The best order of 9 unequal line charges in a linear harmonic trap

9 classical particles move on the x axis: 6 of kind A (charge q = 1, trap energy 0.5x²), 2 of kind B (charge q = 6, trap energy 3x²) and 1 of kind C (charge q = 9, trap energy 4.5x²). A pair at distance r adds −qq′ ln r. Find the order in the ground state, and enclose its energy E₀.

Bounds, including the cost of other orders, are rounded outwards (lower ones down, upper ones up), and the closest rival's energy down and its slack up. Percentages come from the printed bounds.

Clusters first. Write each trap energy as kx²/2. The k total 27, so Lagrange's identity bounds the trap energy below by Σ_pairs kk′r²/54, and each pair can be minimized alone.
pair | number | energy | best r | minimum
AA | 15 | (1/54)r² − ln r | 5.196 | −1.1479
AB | 12 | (1/9)r² − 6 ln r | 5.196 | −6.8875
AC | 6 | (1/6)r² − 9 ln r | 5.196 | −10.3313
BB | 1 | (2/3)r² − 36 ln r | 5.196 | −41.3251
BC | 2 | r² − 54 ln r | 5.196 | −61.9876
So E₀ ≥ −327.16. The sum of a triple's three such pair energies has the minimum (certified as below) AAA −3.097 (×20), ABA −14.266 (×30), ACA −21.111 (×15), ABB −52.325 (×6), ACB −75.995 (×12), BCB −149.961 (×1). Each pair lies in 7 triples, and dividing the total by 7 gives E₀ ≥ −311.78. The 126 clusters of 4, divided by 21, give −298.24. The 126 clusters of 5, divided by 35, give −287.80.

In a fixed order each pair energy is convex in x′ − x, so it lies above its tangent at trial positions, a constant force qq′/r. The particles then decouple. With G the net force on one from the others, minimizing kx²/2 − Gx gives E ≥ E_trial − Σ (kx − G)²/(2k) for that whole order. Take AAABCBAAA at −6.17, −5.36, −4.64, −3, 0, 3, 4.64, 5.36, 6.17. For each later particle, a row gives the distance, the pair energy and the force on that particle.
A₁ | 0.81, 0.210721, 1.2346 | 1.53, −0.425268, 0.6536 | 3.17, −6.92239, 1.8927 | 6.17, −16.37729, 1.4587 | 9.17, −13.295624, 0.6543 | 10.81, −2.380472, 0.0925 | 11.53, −2.444952, 0.0867 | 12.34, −2.512846, 0.081
A₂ | 0.72, 0.328504, 1.3889 | 2.36, −5.15197, 2.5424 | 5.36, −15.110676, 1.6791 | 8.36, −12.740751, 0.7177 | 10, −2.302585, 0.1 | 10.72, −2.372111, 0.0933 | 11.53, −2.444952, 0.0867
A₃ | 1.64, −2.968177, 3.6585 | 4.64, −13.812429, 1.9397 | 7.64, −12.200386, 0.7853 | 9.28, −2.227862, 0.1078 | 10, −2.302585, 0.1 | 10.81, −2.380472, 0.0925
B₄ | 3, −59.325064, 18 | 6, −64.503341, 6 | 7.64, −12.200386, 0.7853 | 8.36, −12.740751, 0.7177 | 9.17, −13.295624, 0.6543
C₅ | 3, −59.325064, 18 | 4.64, −13.812429, 1.9397 | 5.36, −15.110676, 1.6791 | 6.17, −16.37729, 1.4587
B₆ | 1.64, −2.968177, 3.6585 | 2.36, −5.15197, 2.5424 | 3.17, −6.92239, 1.8927
A₇ | 0.72, 0.328504, 1.3889 | 1.53, −0.425268, 0.6536
A₈ | 0.81, 0.210721, 1.2346
particle | G | kx | slack
A₁ | −6.1541 | −6.17 | 0.000126
A₂ | −5.3735 | −5.36 | 9.11×10⁻⁵
A₃ | −4.6413 | −4.64 | 8.45×10⁻⁷
B₄ | −18.0637 | −18 | 0.000338
C₅ | 0 | 0 | 0
B₆ | 18.0637 | 18 | 0.000338
A₇ | 4.6413 | 4.64 | 8.45×10⁻⁷
A₈ | 5.3735 | 5.36 | 9.11×10⁻⁵
A₉ | 6.1541 | 6.17 | 0.000126
The rows' pair energies sum to −44.148121 − 39.794541 − 35.891911 − 162.065166 − 104.625459 − 15.042537 − 0.096764 + 0.210721, and the trap adds 142.328100. The minimum for AAABCBAAA is therefore in [−259.1268, −259.1256].

trial for AAABCBAAA | lower | upper | gap/(Σ_pairs qq′)
equal spacing 1.5 from −6, matched to the equilibrium | −434 | −206 | 80%
equilibrium rounded to 0.1 | −259.27 | −259.10 | 0.060%
equilibrium rounded to 0.01 | −259.1268 | −259.1256 | 0.00042%
equilibrium rounded to 0.001 | −259.1260059 | −259.1259982 | 2.7×10⁻⁶%
Here Σ_pairs qq′ = 285. Measured from the final upper bound, the cluster bounds leave 24%, 18%, 14% and 10%.

The closest rival, AAABCABAA, taken at −6.17, −5.37, −4.64, −3.01, −0.01, 1.93, 3.5, 5.26, 6.11, has the unbalanced forces −0.006, 0.034, −0.045, 0.054, −0.028, −0.025, 0.062, −0.011, −0.005, so it can't go below its energy less its slack, −258.943 − 0.003 = −258.946. Certifying all 128 orders (up to reflection) at their equilibria, in interval arithmetic, took 0.3 s. The table has the lowest 14 and the highest two.
rank | order | spacings | E, at least
1 | AAABCBAAA | 0.80, 0.72, 1.64, 3.00, 3.00, 1.64, 0.72, 0.80 | −259.1259996
2 | AAABCABAA | 0.80, 0.72, 1.64, 3.00, 1.94, 1.58, 1.76, 0.85 | −258.943
3 | AAAABCBAA | 0.78, 0.68, 0.65, 1.55, 2.97, 3.05, 1.77, 0.85 | −258.929
4 | AAABACBAA | 0.80, 0.72, 1.62, 1.54, 1.92, 3.05, 1.77, 0.85 | −258.885
5 | AABACABAA | 0.85, 1.75, 1.57, 1.93, 1.93, 1.57, 1.75, 0.85 | −258.757
6 | AAAACBBAA | 0.80, 0.69, 0.68, 2.02, 2.94, 2.55, 1.76, 0.85 | −258.672
7 | AAABBCAAA | 0.80, 0.72, 1.62, 2.50, 2.96, 2.12, 0.75, 0.82 | −258.576
8 | AAAABCABA | 0.78, 0.68, 0.65, 1.55, 2.96, 1.96, 1.62, 1.99 | −258.545
9 | AABAACBAA | 0.85, 1.74, 1.49, 0.62, 1.85, 3.04, 1.77, 0.85 | −258.524
10 | AAABACABA | 0.80, 0.72, 1.62, 1.54, 1.91, 1.96, 1.62, 1.99 | −258.498
11 | AAABCAABA | 0.80, 0.72, 1.64, 2.99, 1.87, 0.63, 1.53, 1.98 | −258.382
12 | AAAABACBA | 0.78, 0.67, 0.65, 1.53, 1.52, 1.91, 3.11, 2.01 | −258.369
13 | AAACABBAA | 0.82, 0.75, 2.11, 1.92, 1.50, 2.53, 1.75, 0.85 | −258.328
14 | AAAAACBBA | 0.78, 0.67, 0.63, 0.63, 1.94, 2.94, 2.61, 1.99 | −258.325
127 | BAAAAAABC | 1.49, 0.55, 0.50, 0.49, 0.49, 0.52, 1.34, 3.03 | −252.63
128 | BBAAAAAAC | 2.63, 1.34, 0.52, 0.49, 0.49, 0.50, 0.55, 1.86 | −252.53
The first equilibrium's energy is at most −259.1259995. So −259.1259996 ≤ E₀ ≤ −259.1259995, and the ground state is AAABCBAAA. Any inequivalent order costs at least 0.18 more, about 0.063% of Σ_pairs qq′.